How much frustration a ferromagnet on the J₁–J₂–J₃ honeycomb lattice survives, J = (−1, −1, J₃)

Spins 1/2 sit on the infinite J₁–J₂–J₃ honeycomb lattice. Its 2D cell has two sites (A1, A2), and A2(−1,0) is A2 shifted by (−1,0) cells. Each cell's twelve bonds form three symmetry classes:
class 1, J₁ = −1: A1–A2, A1–A2(−1,0), A1–A2(0,−1) (first neighbours, making a connected net)
class 2, J₂ = −1: A1–A1(1,0), A1–A1(0,1), A1–A1(1,−1), A2–A2(1,0), A2–A2(0,1), A2–A2(1,−1) (second neighbours, making separate nets)
class 3, J₃ > 0: A1–A2(1,−1), A1–A2(−1,1), A1–A2(−1,−1) (third neighbours, making separate nets)
H = Σ J Sᵢ·Sⱼ counts each bond once, with ħ = 1. Bound J₃*, the largest J₃ at which the fully polarized state is a ground state.

Bounds are rounded outwards (lower ones down, upper ones up). Gaps and percentages come from the printed bounds.

Let p₁, p₂, p₃ average the singlet projector Π = 1/4 − S·S by class. A cell's energy exceeds the polarized state's by 3p₁ + 6p₂ − 3J₃p₃. Three spins obey aΠ₁₂ + bΠ₂₃ ≥ Π₁₃/(1/a + 1/b) for a, b > 0, like conductances in series. The path A1–A2–A2(1,−1) spans a class-3 bond. Sharing each ferromagnetic coupling among that path's symmetry copies gives 1 to its one class-1 bond and 2 to its one class-2 bond. So J₃* ≥ 1/(1 + 1/2) = 2/3.

To test a magnon, tilt the spins by small angles proportional to u = 0, 1 on A1, A2 in every cell. A bond's Π is then proportional to (Δu)², and by class Σ(Δu)² is 3 × 1² = 3, 0 and 3 × 1² = 3. So J₃* ≤ 3/3 = 1.

Each of these optimized states lies below the polarized one for J₃ over its entry, by interval arithmetic.
state | J₃* ≤
two unentangled spins, repeated by (1,0) (0,1), with p₃ = 0.50 | 1.001
one 14-site cluster, repeated by (3,−4) (1,1), with p₃ = 0.56 | 0.935
one 14-site cluster joined by three 4-site and one 2-site gate, repeated by (2,−3) (1,2), with p₃ = 0.58 | 0.913
A search for compact bound states of two, three or four magnons found none that beats one magnon.

Spread the coefficients of 3p₁ + 6p₂ − 3J₃p₃ over a cluster to make an operator W, perhaps with added terms whose weights cancel over equivalent places. If W ≥ 0, then summing its symmetry copies shows that no state lies below the polarized one, so J₃* ≥ J₃. Here are six of 50 clusters tried with tuned weights, each the best trade-off of bound and simplicity in its size range, except IV, picked as a weaker contrast:
I, a class-2 bond with three of its 17 neighbours: A1, A1(1,0), A1(0,1), A2(0,−1), A2(1,−1)
II, a triangle with five of its 16 neighbours: A1, A2, A1(1,0), A1(0,1), A2(0,1), A2(−1,1), A2(1,0), A2(−1,0)
III, a 5-site simplex with six of its 19 neighbours: A1, A2, A1(1,0), A2(0,−1), A2(1,−1), A1(1,−1), A1(0,1), A2(0,1), A2(−1,1), A1(1,1), A1(−1,1)
IV, a 6-site simplex with six of its 18 neighbours: A1, A2, A1(1,0), A2(0,−1), A1(1,−1), A2(1,−1), A1(0,1), A1(0,−1), A2(1,0), A2(−1,0), A1(2,−1), A2(1,−2)
V, A1 with its twelve neighbours: A1, A2, A2(−1,0), A2(0,−1), A2(1,−1), A2(−1,1), A2(−1,−1), A1(1,0), A1(−1,0), A1(0,1), A1(0,−1), A1(1,−1), A1(−1,1)
VI, A1 with its twelve neighbours and one further site: A1, A2, A2(−1,0), A2(0,−1), A2(−1,−1), A1(−1,0), A1(0,−1), A1(1,−1), A1(−1,1), A1(1,0), A1(0,1), A2(1,−1), A2(−1,1), A1(1,1)
The table has the best J₃ at which a search by Newton's method certified each, to 0.001, with the number of free weights in brackets.
cluster | sites | equal weights | tuned weights | added pair terms | added four-site terms | gap relative to 0.913 | seconds
I | 5 | 0.611 | 0.677 (2) | none free | none free | 26% | 0.2
II | 8 | 0.710 | 0.768 (9) | 0.779 (10) | 0.793 (43) | 13% | 1
III | 11 | 0.767 | 0.810 (16) | 0.823 (24) | not run | 9.9% | 6
IV | 12 | 0.601 | 0.751 (3) | none free | not run | 18% | 1
V | 13 | 0.793 | 0.827 (7) | 0.833 (10) | not run | 8.8% | 9
VI | 14 | 0.794 | 0.828 (24) | 0.835 (42) | not run | 8.5% | 49

At J₃ = 0.82, number the sites of V from 1 to 13 and share out these weights evenly:
Π, class 1, total 3: 1.02 over 1–2, 1–3, 1–4; 1.04 over 2–8, 2–10, 3–9, 3–13, 4–11, 4–12; 0.94 over 5–8, 5–12, 6–10, 6–13, 7–9, 7–11
Π, class 2, total 6: 2.83 over 1–8, 1–9, 1–10, 1–11, 1–12, 1–13; 1.87 over 2–3, 2–4, 3–4; 1.77 over 2–5, 2–6, 3–6, 3–7, 4–5, 4–7; −0.41 over 8–10, 9–13, 11–12; −0.06 over 8–12, 9–11, 10–13
Π, class 3, total −2.46: −1.29 over 1–5, 1–6, 1–7; −1.17 over 2–12, 2–13, 3–10, 3–11, 4–8, 4–9
Interval Cholesky factorization proves W ≥ 0.013 outside the polarized multiplet, where it vanishes, so J₃* ≥ 0.82. The table's 0.827 comes from a separate certificate at that J₃, with the weights tuned to seven decimals.

The best lower bound is the table's entry for VI with added pair terms, whose certificate isn't printed. So 0.835 ≤ J₃* ≤ 0.913. Cluster VI closes 68% of the distance from 2/3 to 0.913. The softest single magnon found would put the threshold at 1.000, which the state of one 14-site cluster joined by three 4-site and one 2-site gate proves too high by at least 0.087.